Magnetization curves of an Ising model on the pyrochlore lattice, with J₁, J₂, J₃ and J₄

The infinite pyrochlore lattice has sites (0,0,0), (1,1,0), (1,0,1), (0,1,1), repeated with periods (2,2,0), (2,0,2) and (0,2,2), with metric R² = x² + y² + z². Each site has a spin σ = ±1, and H = Σ J σᵢσⱼ, counting each pair once, with couplings labelled by symmetry class.

class | R² | example | pairs per site
1 | 2 | (0,0,0) to (1,1,0) | 3
2 | 6 | (0,0,0) to (2,−1,1) | 6
3 | 8 | (0,0,0) to (−2,2,0), no site at its midpoint | 3
4 | 10 | (0,0,0) to (−3,1,0) | 6

Bound the least energy per site E₀ at each magnetization M from 0 to 1, for (J₁, J₂, J₃, J₄) = (4, −1, 1, 1), (5, 2, −1, 1), (−10, 3, 3, −3) and (4, 1, 4, 1).

With spatial averages M = ⟨σ⟩ and C = ⟨σᵢσⱼ⟩, the energy per site is E = 3J₁C₁ + 6J₂C₂ + 3J₃C₃ + 6J₄C₄. An inequality that holds in every state of a small cluster can be averaged over all the cluster's symmetry images. That makes it a linear constraint on these moments in any configuration, periodic or not. Below, a, b, c, … are the values on a cluster's sites, in order, and brackets give the classes of their pairs. Coexisting domains of two structures attain the chord between their points (M, E). Kanamori's method proves a chord to be E₀ by writing E minus the chord as a sum of nonnegative terms.

For (4, −1, 1, 1), E = 12C₁ − 6C₂ + 3C₃ + 6C₄. A search of periodic cells suggests these structures, with moments (M, C₁, C₂, C₃, C₄):
I: σ = −1 only where 2x + y ≡ 0, 1 mod 4 (8-site cell); (0, −1/3, 1/3, −1/3, −1/3); E = −9
II: σ = −1 only at (0,0,0), (2,3,1), (3,1,2), (1,2,3), with periods (4,0,0), (0,4,0), (0,0,4) (16-site cell); (1/2, 0, 1/2, 0, 0); E = −3
III: σ = +1 everywhere; (1, 1, 1, 1, 1); E = 15

On the triangle a (2,1,−1), b (3,−1,0), c (0,0,0) [ab, ac in class 2; bc in 4], ⟨(b+c−a)²⟩ = 3 − 4C₂ + 2C₄ ≥ 1, as the sum is odd, so L₁ = 1 − 2C₂ + C₄ ≥ 0.
On the rectangle a (2,−2,0), b (3,−1,0), c (0,0,0), d (1,1,0) [ab, cd in 1; ac, bd in 3; ad, bc in 4], ⟨(a+b+c+d−1)²⟩ = 5 − 8M + 4C₁ + 4C₃ + 4C₄ ≥ 1, so L₂ = 1 − 2M + C₁ + C₃ + C₄ ≥ 0.
On the regular tetrahedron a (0,0,0), b (1,1,0), c (1,0,1), d (0,1,1) [all pairs in class 1], ⟨(a+b+c+d−1)²⟩ = 5 − 8M + 12C₁ ≥ 1, so L₃ = 1 − 2M + 3C₁ ≥ 0.
Chord I–II is exact, as E − (12M − 9) = 3L₁ + 3L₂ + 3L₃ ≥ 0.
On (0,0,0), (−3,1,0) [in class 4], L₄ = ⟨(1−a)(1−b)⟩ = 1 − 2M + C₄ ≥ 0.
On (0,0,0), (−2,2,0) [in class 3], L₅ = ⟨(1−a)(1−b)⟩ = 1 − 2M + C₃ ≥ 0.
On (0,0,0), (1,1,0) [in class 1], L₆ = ⟨(1−a)(1−b)⟩ = 1 − 2M + C₁ ≥ 0.
Chord II–III is exact, as E − (36M − 21) = 3L₁ + 3L₄ + 3L₅ + 12L₆ ≥ 0.

So in a field, with energy E − hM, M = 0 for 0 < h < 12, M = 1/2 for 12 < h < 36 and M = 1 for h > 36. A linear program at fixed M also bounds E₀, starting from the range that the one-site moment leaves each term alone (Fréchet's inequalities). The table gives its bound at the M of I and II as larger clusters are admitted, and the worst gap there, relative to the 9 by which I beats a random arrangement with the same M, which has E = 0.

M | 0 | 1/2 | gap
each term alone (Fréchet) | −27 | −6 | 200%
plus L on ≤ 3 sites | −21 | −3 | 133%
plus L on ≤ 4 sites | −9 | −3 | 0

For (5, 2, −1, 1), E = 15C₁ + 12C₂ − 3C₃ + 6C₄. The candidates are:
IV: σ = −1 only where y ≡ 1 mod 2 (4-site cell); (0, −1/3, −1/3, 1, −1/3); E = −14
V: σ = −1 only where x − y + z ≡ 2 mod 4 (4-site cell); (1/2, 0, 0, 1, 0); E = −3
III: M = 1, E = 30

On the tetrahedron a (3,−1,0), b (2,2,0), c (1,0,1), d (4,1,1) [ac, ad, bc, bd in 2; ab, cd in 4], ⟨(a+b+c+d−1)²⟩ = 5 − 8M + 8C₂ + 4C₄ ≥ 1, so L₇ = 1 − 2M + 2C₂ + C₄ ≥ 0.
Chord IV–V is exact, as E − (22M − 14) = 5L₃ + 6L₇ + 3(1 − C₃) ≥ 0.
On (0,0,0), (2,−1,1) [in class 2], L₈ = ⟨(1−a)(1−b)⟩ = 1 − 2M + C₂ ≥ 0.
Chord V–III is exact, as E − (66M − 36) = 6L₄ + 15L₆ + 12L₈ + 3(1 − C₃) ≥ 0.
So M = 0 for 0 < h < 22, M = 1/2 for 22 < h < 66 and M = 1 for h > 66. At M = 0 the linear program's bound, with Fréchet's inequalities always kept, drops from −14 to −24 without L₃ and −26 without L₇. No other single L matters there.

For (−10, 3, 3, −3), E = −30C₁ + 18C₂ + 9C₃ − 18C₄. The candidates are:
VI: σ = −1 only where y ≡ 0, 1 mod 4 (8-site cell); (0, 1/3, −1/3, −1/3, 1/3); E = −25
VII: σ = −1 only at (0,0,0), (1,1,0), (1,0,1), (0,1,1), with periods (4,0,0), (0,4,0), (0,0,4) (16-site cell); (1/2, 1/2, 0, 0, 1/2); E = −24
III: M = 1, E = −21

On (−1,−1,0), (0,0,0), (1,0,1) [ab, bc in 1; ac in 2], (a−b+c)² ≥ 1 gives L₉ = 1 − 2C₁ + C₂ ≥ 0.
On (3,−1,0), (0,0,0), (1,1,0) [bc in 1; ac in 3; ab in 4], (a−b+c)² ≥ 1 gives L₁₀ = 1 − C₁ + C₃ − C₄ ≥ 0.
On (3,−1,0), (0,0,0), (1,0,1) [bc in 1; ac in 2; ab in 4], (a−b+c)² ≥ 1 gives L₁₁ = 1 − C₁ + C₂ − C₄ ≥ 0.
On a (2,1,−1), b (1,2,−1), c (0,0,0), d (2,2,0), e (1,0,1), f (0,1,1), g (3,2,1), k (2,3,1), l (2,0,2), m (0,2,2), add these lines, whose means follow the arrows:
  −4(c + d + l + m) → −16M
  −6(ef + gk) → −12C₁
  3(ae + ag + bf + bk) → 12C₂
  6(eg + fk) + 4(dl + dm + lm) → 24C₃
  −6(ek + fg) → −12C₄
  4(cd + cl + cm) − 3(af + ak + be + bg) → 0, in a further class 3′, with R² = 8
Over 2¹⁰ states the least sum is −20, so L₁₂ = 5 − 4M − 3C₁ + 3C₂ + 6C₃ − 3C₄ ≥ 0.
Chord VI–VII is exact, as E − (2M − 25) = 6L₉ + 6L₁₀ + (21/2)L₁₁ + (1/2)L₁₂ ≥ 0.
Chord VII–III is exact, as E − (6M − 27) = 3L₅ + 6L₉ + 6L₁₀ + 12L₁₁ ≥ 0.
So M = 0 for 0 < h < 2, M = 1/2 for 2 < h < 6 and M = 1 for h > 6. At M = 0 the linear program's bound drops from −25 to −33 without L₉, −33 without L₁₀, −69/2 without L₁₁ and −129/5 without L₁₂. No other single L matters there.

For (4, 1, 4, 1), E = 12C₁ + 6C₂ + 12C₃ + 6C₄. The candidates are:
I: M = 0, E = −8
VIII: σ = −1 only at (0,0,0), (3,3,0), (0,1,1), (4,1,1), (3,2,1), (1,3,2), (1,0,5), (0,1,5), (0,2,6), (1,3,6), with periods (2,0,2), (0,4,0), (6,0,−6) (24-site cell); (1/6, −2/9, 2/9, −1/3, −1/9); E = −6
IX: σ = −1 only at (0,0,0), (−3,1,0), (5,1,0), (2,2,0), (0,−3,1), (0,1,1), (1,4,1), (0,5,1), (3,1,2), (1,2,3), (0,0,4), (1,0,5), with periods (2,2,4), (−2,4,2), (4,4,−4) (36-site cell); (1/3, −1/9, 2/9, −1/3, 2/9); E = −8/3
II: M = 1/2, E = 3
X: σ = −1 only at (2,3,−3), (3,1,−2), (0,0,0), (2,3,1), (1,2,3), (0,0,4), (3,1,6), (1,2,7), with periods (4,0,0), (0,4,0), (0,0,12) (48-site cell); (2/3, 1/3, 1/2, 1/3, 1/3); E = 13
XI: σ = −1 only where 5x − 3y + z ≡ 0 mod 12 (12-site cell); (5/6, 2/3, 2/3, 2/3, 2/3); E = 24
III: M = 1, E = 36

On (0,0,0), (−2,2,0), (−2,0,2) [all pairs in class 3], (a+b+c)² ≥ 1 gives L₁₃ = 1 + 3C₃ ≥ 0.
On a (2,1,−1), b (4,0,0), c (1,1,0), d (2,2,0), e (2,−1,1), f (1,0,1), g (4,1,1), k (2,0,2), add:
  −(a + b + c + d + e + f + g + k) → −8M
  ac + ad + bg + cd + cf + ef + ek + fk → 8C₁
  ab + af + be + ce + ck + df + dg + gk → 8C₂
  ae + ag + bd + bk + dk + eg → 6C₃
  ak + bc + bf + cg + de + fg → 6C₄
Over 2⁸ states the least sum is −4, so L₁₄ = 2 − 4M + 4C₁ + 4C₂ + 3C₃ + 3C₄ ≥ 0.
Chord I–VIII is exact, as E − (12M − 8) = (3/2)L₂ + (3/2)L₃ + 2L₁₃ + (3/2)L₁₄ ≥ 0.
On a (0,0,0), b (1,1,0), c (2,2,0), d (1,0,1), e (0,1,1), f (2,0,2), g (0,2,2), add:
  −(a + c + f + g) → −4M
  ab + ad + ae + bd + be + de − (bc + df + eg) → 3C₁
  −(bf + bg + cd + ce + dg + ef) → −6C₂
  2(cf + cg + fg) → 6C₃
Over 2⁷ states the least sum is −5, so L₁₅ = 5 − 4M + 3C₁ − 6C₂ + 6C₃ ≥ 0.
On a (3,0,−1), b (3,−1,0), c (4,0,0), d (1,1,0), e (2,2,0), f (1,0,1), g (3,2,1), k (2,0,2), l (3,1,2), add:
  −2(a + b + c + d + e + f + g + k + l) → −18M
  ab + ac + bc + de + df + eg + fk + gl + kl → 9C₁
  ad + ae + bf + bk + cg + cl + dg + dk + ef + el + fl + gk → 12C₂
  af + ag + bd + bl + ce + ck + dl + ek + fg → 9C₃
  ak + al + be + bg + cd + cf → 6C₄
Over 2⁹ states the least sum is −6, so L₁₆ = 2 − 6M + 3C₁ + 4C₂ + 3C₃ + 2C₄ ≥ 0.
Chord VIII–IX is not proved: E − (20M − 19/2) = (3/2)L₂ + (3/4)L₃ + (1/4)L₁₃ + (1/2)L₁₅ + (9/4)L₁₆ ≥ 0 falls 1/6 short, at moments (1/4, −1/6, 1/4, −1/3, 0) for which no structure was found.
On a (2,0,−2), b (2,−2,0), c (3,−1,0), d (0,0,0), e (1,1,0) [bc, de in 1; ac, ae in 2; ab, ad, bd, ce in 3; be, cd in 4], ⟨(a+b+c+d+e−2)²⟩ = 9 − 20M + 4C₁ + 4C₂ + 8C₃ + 4C₄ ≥ 1, so L₁₇ = 2 − 5M + C₁ + C₂ + 2C₃ + C₄ ≥ 0.
Chord IX–II is exact, as E − (34M − 14) = 2L₃ + 6L₁₇ ≥ 0.
On a (3,−1,0), b (4,0,0), c (1,1,0), d (2,2,0), e (2,−1,1), f (1,0,1), g (4,1,1), k (3,2,1), add:
  −5(a + b + c + d + e + f + g + k) → −40M
  ab + ae + bg + cd + cf + dk + ef + gk → 8C₁
  af + ag + be + bk + ce + ck + df + dg → 8C₂
  ac + bd + eg + fk → 4C₃
  ad + ak + bc + bf + cg + de + ek + fg → 8C₄
Over 2⁸ states the least sum is −16, so L₁₈ = 4 − 10M + 2C₁ + 2C₂ + C₃ + 2C₄ ≥ 0.
Chord II–X is exact, as E − (60M − 27) = 9L₅ + 6L₆ + 3L₁₈ ≥ 0.
On a (1,1,0), b (2,2,0), c (1,0,1), d (0,1,1), e (3,2,1), f (2,3,1), g (2,0,2), k (3,1,2), l (0,2,2), m (1,3,2), o (2,1,3), p (1,2,3), add:
  −9(a + b + c + d + e + f + g + k + l + m + o + p) → −108M
  ab + ac + ad + be + bf + cd + cg + dl + ef + ek + fm + gk + go + ko + lm + lp + mp + op → 18C₁
  ae + af + ag + al + bc + bd + bk + bm + ck + cl + co + dg + dm + dp + eg + em + eo + fk + fl + fp + gp + kp + lo + mo → 24C₂
  ak + am + bg + bl + ce + cp + df + do + ep + fo + gl + km → 12C₃
  ao + ap + bo + bp + cf + cm + de + dk + el + fg + gm + kl → 12C₄
Over 2¹² states the least sum is −46, so L₁₉ = 23 − 54M + 9C₁ + 12C₂ + 6C₃ + 6C₄ ≥ 0.
Chord X–XI is exact, as E − (66M − 31) = 3L₄ + 9L₅ + (15/2)L₆ + (1/2)L₁₉ ≥ 0.
Chord XI–III is exact, as E − (72M − 36) = 6L₄ + 12L₅ + 12L₆ + 6L₈ ≥ 0.
So M = 0 for 0 < h < 12, M = 1/2 for 34 < h < 60, M = 2/3 for 60 < h < 66, M = 5/6 for 66 < h < 72 and M = 1 for h > 72. This leaves out the structures next to an unproved chord. At M = 0 the linear program's bound drops from −8 to −10 without L₃, −64/7 without L₁₃ and −9 without L₁₄. No other single L matters there.

The searches whose results were kept took 1 s, with candidate clusters and inequalities already listed.